Is there a gap in a weighted Motzkin chain?

Each site of an infinite chain has the states |0⟩, |u⟩, |d⟩, and H = Σhᵢ, where hᵢ acts on 2 consecutive sites as P₁ + P₂ + P₃, with orthogonal projectors on
P₁: |0u⟩ − |u0⟩
P₂: |d0⟩ − 3|0d⟩
P₃: |00⟩ − 4|ud⟩
Bound Δ, the infimum of the positive spectrum over all finite defects and domain walls between zero-energy states.

Lower bounds on the levels εₘ are rounded down.

The moves conserve the count N(u) − N(d). Up to period 3, the repeating patterns on which no term acts are u and d.

On 3 sites, h₁+h₂ splits the strings on which it acts into connected classes:
000 0ud u0d ud0: [[20,−40,0,−40], [−40,245,−85,0], [0,−85,238,−51], [−40,0,−51,177]]/170, characteristic polynomial 5780x⁴ − 23120x³ + 28795x² − 11350x + 64, eigenvalues 0.00572, 0.828, 1.17, 1.99
00u 0u0 u00 uud udu: [[19,−17,0,0,−8], [−17,34,−17,0,0], [0,−17,19,−8,0], [0,0,−8,32,0], [−8,0,0,0,32]]/34, characteristic polynomial x(34x² − 51x + 16)(34x² − 85x + 50), eigenvalues 0, (51 − 5√17)/68, (85 − 5√17)/68, (51 + 5√17)/68, (85 + 5√17)/68
00d 0d0 udd d00 dud: [[163,−51,−40,0,0], [−51,170,0,−51,0], [−40,0,160,0,0], [0,−51,0,27,−40], [0,0,0,−40,160]]/170, eigenvalues 0, 0.617, 0.954, 1.05, 1.38
0uu u0u uu0: [[1,−1,0], [−1,2,−1], [0,−1,1]]/2, eigenvalues 0, 1/2, 3/2
0du d0u du0: [[9,−3,0], [−3,6,−5], [0,−5,5]]/10, characteristic polynomial x(20x² − 40x + 19), eigenvalues 0, (10 − √5)/10, (10 + √5)/10
0dd d0d dd0: [[9,−3,0], [−3,10,−3], [0,−3,1]]/10, eigenvalues 0, 7/10, 13/10

Lower bounds. Let εₘ be the least nonzero level of m consecutive terms with open ends. Terms more than 1 apart commute, so their products are ≥ 0, and ‖h‖ ≤ 1. Squaring the block and adding its translates, as Knabe did, then gives Δ ≥ (mεₘ − 1)/(m − 1), which no length below makes positive. A semidefinite program also looks for a γ for which H² − γH splits into positive m-term pieces and positive distant products, so Δ ≥ γ.
m | largest matrix | εₘ ≥ | in the class of | unknowns in the program | γ | seconds
2 | 5 | 0.00572 | 000 | 3 | fails (≈ −0.35) | 0.02
3 | 12 | 0.00305 | 000u | 39 | fails (≈ −0.038) | 0.05
4 | 30 | 0.00188 | 000uu | 333 | fails (≈ −0.0090) | 0.1
5 | 76 | 0.00128 | 000uuu | – | not run | 0.05
6 | 196 | 0.000925 | 000uuuu | – | not run | 0.2

Upper bounds. H maps a finite defect in such patterns only to other shapes and positions of it, and any positive level among these is at least Δ (z is the Bloch phase per step, tried at ±1). A search of hundreds of defects for low levels gave these examples:
- …ddd 0 ddd… only hops, in steps of 1. On it 10H = 10 − 3z − 3z⁻¹. At z = 1 this is 2/5.
- …uuu 0 uuu… only hops, in steps of 1. On it 2H = 2 − z − z⁻¹. Its rank is 0 at z = 1 but 1 at z = −1. So a band rises continuously from zero, as about 0.50 times the squared change in wave number.

Hence Δ = 0, and no block of any length could give a positive bound.